Ising model on the hexagonal lattice of chains, with J₁, J₂, J₃, J₄, J₆′ and h

The infinite hexagonal lattice of chains consists of the integer points (x, y, z), with metric R² = 3x² + 3xy + 3y² + 2z². Each site has a spin σ = ±1, and H = Σ J σᵢσⱼ − Σ h σᵢ, counting each pair once, with couplings labelled by symmetry class.

class | R² | example | pairs per site
1 | 2 | (0,0,0) to (0,0,1) | 1
2 | 3 | (0,0,0) to (1,0,0) | 3
3 | 5 | (0,0,0) to (1,0,1) | 6
4 | 8 | (0,0,0) to (0,0,2) | 1
6′ | 11 | (0,0,0) to (1,1,1), Δz = ±1 | 6

Bound the ground-state energy per site, E₀, for (J₁, J₂, J₃, J₄, J₆′, h) = (5, 4, 1, 1, 2, 1), (−8, 8, −6, −4, 8, 67), (4, 2, 2, 1, 1, 34), (3, 1, 1, −1, 1, 26), (8, 3, 3, 1, 1, 73) and (5, 1, 2, 1, −1, 8).

With spatial averages M = ⟨σ⟩ and C = ⟨σᵢσⱼ⟩, the energy per site is E = J₁C₁ + 3J₂C₂ + 6J₃C₃ + J₄C₄ + 6J₆′C₆′ − hM. An inequality that holds in every state of a small cluster can be averaged over all the cluster's symmetry images. That makes it a linear constraint on these moments in any configuration, periodic or not. Below, a, b, c, … are the values on a cluster's sites, in order, and brackets give the classes of their pairs. Each step adds a constraint that the last optimum violates, and minimizes E again. The steps were picked from a wider search, with the final certificate known.

For (5, 4, 1, 1, 2, 1), E = −M + 5C₁ + 12C₂ + 6C₃ + C₄ + 12C₆′. Term by term, E ≥ −37 at the moments (M, C₁, C₂, C₃, C₄, C₆′) = (1, −1, −1, −1, −1, −1).
On the pair a (0,0,0), b (0,0,1) [in class 1], L₁ = ⟨(1−a)(1−b)⟩ = 1 − 2M + C₁ ≥ 0. It was −2 at the last optimum; now linear programming gives E ≥ −36 at (0, −1, −1, −1, −1, −1).
On the triangle a (0,0,0), b (1,0,0), c (1,1,1) [ab in class 2; bc in 3; ac in 6′], ⟨(a+b+c)²⟩ = 3 + 2C₂ + 2C₃ + 2C₆′ ≥ 1, as the sum is odd, so L₂ = 1 + C₂ + C₃ + C₆′ ≥ 0. It was −2; now E ≥ −24 at (0, −1, −1, 1, −1, −1).
On (0,0,0), (0,1,0), (1,0,1) [ab in 2; ac, bc in 3], (a+b−c)² ≥ 1 gives L₃ = 1 + C₂ − 2C₃ ≥ 0. It was −2; now E ≥ −20 at (0, −1, −1/3, 1/3, −1, −1).
On (0,0,0), (1,1,1), (0,0,2) [ac in 4; ab, bc in 6′], (a+b+c)² ≥ 1 gives L₄ = 1 + C₄ + 2C₆′ ≥ 0. It was −2; now E ≥ −18 at (0, −1, −1, 0, −1, 0).
The certificate is E + 18 = (1/2)L₁ + 10L₂ + 2L₃ + L₄ + (9/2)(1 + C₁), in which no term is negative. From above, a search of periodic cells suggests σ = −1 only where 2x − 2y + 3z ≡ 0, 1, 2 mod 6 (6-site cell). Per cell 6 of 6, 12 of 18, 12 of 36, 0 of 6 and 36 of 36 pairs are antiparallel, and the moments are (0, −1, −1/3, 1/3, 1, −1), so E₀ = −18.
Relative to the ordering energy (a uniformly random configuration’s energy minus this one’s), 18, the gap went 106%, 100%, 33%, 11%, 0, and dropping one constraint reopens it to 5.6% (L₁), 89% (L₂), 22% (L₃) or 11% (L₄). The simpler choice of σ = −1 only where z ≡ 0 mod 2 (2-site cell) has moments (0, −1, 1, −1, 1, −1), so the certificate's nonzero term is L₃ = 4, and it lies 2·4 = 8 above the lower bound.

For (−8, 8, −6, −4, 8, 67), E = −67M − 8C₁ + 24C₂ − 36C₃ − 4C₄ + 48C₆′. With L₁ to L₄, E ≥ −147 at (1, 1, −1/3, 1/3, 1, −1).
On (0,0,0), (1,1,1) [in class 6′], L₅ = ⟨(1−a)(1−b)⟩ = 1 − 2M + C₆′ ≥ 0. It was −2; now E ≥ −80 at (0, 1, −1/3, 1/3, 1, −1).
On (0,0,0), (1,0,0), (0,0,1) [ac in 1; ab in 2; bc in 3], (a+b−c)² ≥ 1 gives L₆ = 1 − C₁ + C₂ − C₃ ≥ 0. It was −2/3; now E ≥ −224/3 at (0, 1/3, −1/3, 1/3, 1, −1).
On the tetrahedron a (0,0,1), b (0,0,0), c (2,−1,1), d (1,1,0) [ab in 1; bc, cd, da in 6′], one of a = b, b ≠ c, c ≠ d, d ≠ a must fail. Their failure rates obey (1 − C₁)/2 + 3(1 + C₆′)/2 ≥ 1, or L₇ = 2 − C₁ + 3C₆′ ≥ 0. It was −4/3; now E ≥ −347/5 at (1/5, 1/5, −3/5, 1/5, 1, −3/5).
On (0,0,0), (1,0,0), (0,1,0) [all pairs in class 2], (a+b+c)² ≥ 1 gives L₈ = 1 + 3C₂ ≥ 0. It was −4/5; now E ≥ −614/9 at (2/9, 1/3, −1/3, 1/3, 1, −5/9).
On the tetrahedron a (0,0,0), b (1,0,0), c (0,1,0), d (0,0,1) [ad in 1; ab, ac, bc in 2; bd, cd in 3], ⟨(a+b+c−d−1)²⟩ = 5 − 4M − 2C₁ + 6C₂ − 4C₃ ≥ 1, so L₉ = 2 − 2M − C₁ + 3C₂ − 2C₃ ≥ 0. It was −4/9; now E ≥ −403/6 at (1/6, 0, −1/3, 1/3, 1, −2/3).
On a (0,0,0), b (1,0,0), c (0,1,0), d (0,0,1), e (1,0,1) [ad, be in 1; ab, ac, bc, de in 2; ae, bd, cd, ce in 3], ⟨(a+b+c−d−e)²⟩ = 5 − 4C₁ + 8C₂ − 8C₃ ≥ 1, so L₁₀ = 1 − C₁ + 2C₂ − 2C₃ ≥ 0. It was −1/3; now E ≥ −595/9 at (1/9, −1/3, −1/3, 1/3, 1, −7/9).
The certificate is E + 595/9 = (89/6)L₃ + (67/2)L₅ + (29/6)L₇ + (17/18)L₈ + (19/6)L₁₀ + 4(1 − C₄). Take σ = −1 only at (0,0,0), (2,0,0), (0,1,0), (1,2,0), (0,0,1), (1,0,1), (2,1,1), (0,2,1), with periods (0,0,2), (3,0,0), (0,3,0) (18-site cell). Per cell 12 of 18, 36 of 54, 36 of 108, 0 of 18 and 96 of 108 pairs are antiparallel, which matches the optimum, so E₀ = −595/9.
Relative to the ordering energy, 595/9, the gap went 122%, 21%, 13%, 5.0%, 3.2%, 1.6%, 0, and dropping one constraint reopens it to 21% (L₃), 62% (L₅), 8.9% (L₇), 0.52% (L₈) or 1.6% (L₁₀). For general couplings the multipliers are (6J₁ − 18J₃ + 12J₆′ − h)/6 on L₃, h/2 on L₅, (12J₆′ − h)/6 on L₇, (6J₁ + 18J₂ + 18J₃ + 12J₆′ − h)/18 on L₈, (h − 6J₁ − 12J₆′)/6 on L₁₀ and −J₄ on (1 − C₄). Varying J₃ alone, the proof holds for −125/18 ≤ J₃ ≤ −19/18.

For (4, 2, 2, 1, 1, 34), E = −34M + 4C₁ + 6C₂ + 12C₃ + C₄ + 6C₆′. With L₁ to L₁₀, E ≥ −39 at (1, 1, −1/3, −1, −1, 1).
On (0,0,0), (1,0,1) [in class 3], L₁₁ = ⟨(1−a)(1−b)⟩ = 1 − 2M + C₃ ≥ 0. It was −2; now E ≥ −21 at (1/3, −1/3, −1/3, −1/3, −1/3, −1/3).
On the rectangle a (0,0,0), b (1,0,0), c (0,0,1), d (1,0,1) [ac, bd in 1; ab, cd in 2; ad, bc in 3], ⟨(a+b+c+d−1)²⟩ = 5 − 8M + 4C₁ + 4C₂ + 4C₃ ≥ 1, so L₁₂ = 1 − 2M + C₁ + C₂ + C₃ ≥ 0. It was −2/3; now E ≥ −167/9 at (4/9, 1/3, −1/3, −1/9, −7/9, −1/9).
On the tetrahedron a (0,0,−1), b (1,0,0), c (0,1,0), d (0,0,1) [bc in 2; ab, ac, bd, cd in 3; ad in 4], ⟨(a+b+c+d−1)²⟩ = 5 − 8M + 2C₂ + 8C₃ + 2C₄ ≥ 1, so L₁₃ = 2 − 4M + C₂ + 4C₃ + C₄ ≥ 0. It was −4/3; now E ≥ −121/7 at (4/7, 1/7, −1/7, 1/7, −1/7, 1/7).
On the sites of L₁₀, ⟨(a+b+c+d+e−2)²⟩ = 9 − 20M + 4C₁ + 8C₂ + 8C₃ ≥ 1, so L₁₄ = 2 − 5M + C₁ + 2C₂ + 2C₃ ≥ 0. It was −5/7; now E ≥ −49/3 at (1/3, −1/3, 1/3, −1/3, 1/3, −1/3).
The certificate is E + 49/3 = (1/3)L₁ + 6L₅ + 3L₁₁ + (7/3)L₁₂ + L₁₃ + (4/3)L₁₄. Take σ = −1 only where 2x − 2y − z ≡ 0, 2 mod 6 (6-site cell). Per cell 4 of 6, 6 of 18, 24 of 36, 2 of 6 and 24 of 36 pairs are antiparallel, which matches the optimum, so E₀ = −49/3.
Relative to the ordering energy, 49/3, the gap went 139%, 29%, 14%, 5.8%, 0, and dropping one constraint reopens it to 1.6% (L₁), 20% (L₅), 4.1% (L₁₁), 4.1% (L₁₂), 4.1% (L₁₃) or 5.8% (L₁₄). As M = 1/3 − (1/3)L₁ + (2/3)L₁₂ − (1/3)L₁₄, any configuration within ε of E₀ has 1/3 − ε ≤ M ≤ 1/3 + (2/7)ε.

For (3, 1, 1, −1, 1, 26), E = −26M + 3C₁ + 3C₂ + 6C₃ − C₄ + 6C₆′. With L₁ to L₁₄, E ≥ −41/3 at (1/3, −1/3, 1/3, −1/3, 1, −1/3).
The certificate is E + 41/3 = (2/3)L₁ + 6L₅ + 3L₁₁ + (5/3)L₁₂ + (2/3)L₁₄ + (1 − C₄). Take σ = −1 only where 2x − 2y + 3z ≡ 0, 2 mod 6 (6-site cell). Per cell 4 of 6, 6 of 18, 24 of 36, 0 of 6 and 24 of 36 pairs are antiparallel, which matches the optimum, so E₀ = −41/3.
Relative to the ordering energy, 41/3, dropping one constraint reopens the gap to 9.8% (L₁), 34% (L₅), 9.8% (L₁₁), 3.5% (L₁₂) or 3.5% (L₁₄). For general couplings the multipliers are (J₁ − 3J₂ − 12J₃ − 12J₆′ + h)/3 on L₁, 6J₆′ on L₅, 6J₃ − 3J₂ on L₁₁, (4J₁ − 3J₂ + 24J₃ + 24J₆′ − 2h)/3 on L₁₂, (6J₂ + h − 2J₁ − 12J₃ − 12J₆′)/3 on L₁₄ and −J₄ on (1 − C₄). Varying J₄ alone, the proof holds for J₄ ≤ 0. Above 0 the structure is beaten by σ = −1 only where 2x − 2y − z ≡ 0, 2 mod 6 (6-site cell), with moments (1/3, −1/3, 1/3, −1/3, 1/3, −1/3).

For (8, 3, 3, 1, 1, 73), E = −73M + 8C₁ + 9C₂ + 18C₃ + C₄ + 6C₆′. With L₁ to L₁₄, E ≥ −715/19 at (13/19, 7/19, 3/19, 7/19, −17/19, 7/19).
On (0,0,0), (1,0,0) [in class 2], L₁₅ = ⟨(1−a)(1−b)⟩ = 1 − 2M + C₂ ≥ 0. It was −4/19; now E ≥ −181/5 at (3/5, 1/5, 1/5, 1/5, −3/5, 1/5).
On (0,0,0), (0,0,2) [in class 4], L₁₆ = ⟨(1−a)(1−b)⟩ = 1 − 2M + C₄ ≥ 0. It was −4/5; now E ≥ −177/5 at (3/5, 1/5, 1/5, 1/5, 1/5, 1/5).
On a (0,0,0), b (1,0,0), c (0,1,0), d (0,0,1), e (1,0,1), f (0,1,1) [ad, be, cf in 1; ab, ac, bc, de, df, ef in 2; ae, af, bd, bf, cd, ce in 3], ⟨(a+b+c+d+e+f−3)²⟩ = 15 − 36M + 6C₁ + 12C₂ + 12C₃ ≥ 1, so L₁₇ = 7 − 18M + 3C₁ + 6C₂ + 6C₃ ≥ 0. It was −4/5; now E ≥ −104/3 at (2/3, 1/3, 1/3, 1/3, 1/3, 1/3).
The certificate is E + 104/3 = (21/4)L₁ + 6L₅ + (25/2)L₁₁ + (7/2)L₁₅ + L₁₆ + (11/12)L₁₇. Take σ = −1 only where 2x − 2y − z ≡ 0 mod 6 (6-site cell). Per cell 2 of 6, 6 of 18, 12 of 36, 2 of 6 and 12 of 36 pairs are antiparallel, which matches the optimum, so E₀ = −104/3.
Relative to the ordering energy, 104/3, the gap went 8.6%, 4.4%, 2.1%, 0, and dropping one constraint reopens it to 20% (L₁), 15% (L₅), 24% (L₁₁), 1.7% (L₁₅), 3.8% (L₁₆) or 2.1% (L₁₇). As M = 2/3 − (1/4)L₁ − (1/2)L₁₁ − (1/2)L₁₅ + (1/12)L₁₇, any configuration within ε of E₀ has 2/3 − (1/7)ε ≤ M ≤ 2/3 + (1/11)ε.

For (5, 1, 2, 1, −1, 8), E = −8M + 5C₁ + 3C₂ + 12C₃ + C₄ − 6C₆′. With L₁ to L₁₇, E ≥ −19 at (0, −1, 1, −1, 1, 1).
On a (0,0,−1), b (2,−1,0), c (0,0,0), d (1,0,0), e (1,1,0), f (0,0,1) [ac, cf in 1; bd, cd, de in 2; ad, df in 3; af in 4; bc, be, ce in a further class 5, with R² = 9; ab, ae, bf, ef in 6′], ⟨(2a−2b+c+2d−2e+2f)²⟩ = 21 + 8C₁ − 12C₂ + 16C₃ + 8C₄ − 32C₆′ ≥ 1, so L₁₈ = 5 + 2C₁ − 3C₂ + 4C₃ + 2C₄ − 8C₆′ ≥ 0. It was −10; now E ≥ −27/2 at (−1/3, −1/3, −1/3, −1, 1, 5/12).
On the sites of L₁₇, ⟨(a+b+c+d+e+f−1)²⟩ = 7 − 12M + 6C₁ + 12C₂ + 12C₃ ≥ 1, so L₁₉ = 1 − 2M + C₁ + 2C₂ + 2C₃ ≥ 0. It was −4/3; now E ≥ −23/2 at (0, −1, 1, −1, 1, −1/4).
On a (0,0,−1), b (0,0,0), c (1,0,0), d (0,1,0), e (1,1,0), f (0,0,1), g (1,0,1), k (0,1,1), add these lines, whose means follow the arrows:
  2(ab + bf) → 4C₁
  bc + bd − (ce + de) → 0, in class 2
  ac + ad + bg + bk + cf + df + eg + ek → 8C₃
  2af → 2C₄
  −2(ae + ef) → −4C₆′
Over 2⁸ states the least sum is −6, so L₂₀ = 3 + 2C₁ + 4C₃ + C₄ − 2C₆′ ≥ 0. It was −3/2; now E ≥ −41/4 at (1/8, −1/4, 1/2, −3/4, 1, 1/4).
On a (0,0,−1), b (1,0,−1), c (0,−1,0), d (2,−1,0), e (0,0,0), f (1,0,0), g (−1,1,0), k (1,1,0), l (0,0,1), m (1,0,1), add:
  −2(a + b + l + m) − 4(e + f) → −16M
  ae + bf + el + fm → 4C₁
  4ef − 4(ab + ce + df + eg + fk + lm) → −20C₂
  3(af + be + em + fl) + 2(ac + ag + bd + bk + cl + dm + gl + km) → 28C₃
  −3(ad + ak + bc + bg + cm + dl + gm + kl) → −24C₆′
  4(cg + dk) − 2(cf + de + ek + fg) → 0, in class 5
Over 2¹⁰ states the least sum is −28, so L₂₁ = 7 − 4M + C₁ − 5C₂ + 7C₃ − 6C₆′ ≥ 0. It was −3; now E ≥ −9 at (0, −1, 1/3, −1/3, 1, 1/3).
The certificate is E + 9 = (1/3)L₁₈ + (28/9)L₁₉ + (1/3)L₂₀ + (4/9)L₂₁ + (1/9)(1 + C₁). Take σ = −1 only where y + 2z ≡ 0, 1 mod 4 (4-site cell). Per cell 4 of 4, 4 of 12, 16 of 24, 0 of 4 and 8 of 24 pairs are antiparallel, which matches the optimum, so E₀ = −9.
Relative to the ordering energy, 9, the gap went 111%, 50%, 28%, 14%, 0, and dropping one constraint reopens it to 15% (L₁₈), 33% (L₁₉), 8.9% (L₂₀) or 14% (L₂₁). The simpler choice of σ = −1 only where x − y ≡ 0 mod 3 (3-site cell) has moments (1/3, 1, −1/3, −1/3, 1, 1), so the certificate's nonzero terms are L₁₈ = 2/3, L₂₀ = 8/3 and 1 + C₁ = 2, and it lies (1/3)·(2/3) + (1/3)·(8/3) + (1/9)·2 = 4/3 above the lower bound.

The searches whose results were kept took 2 s.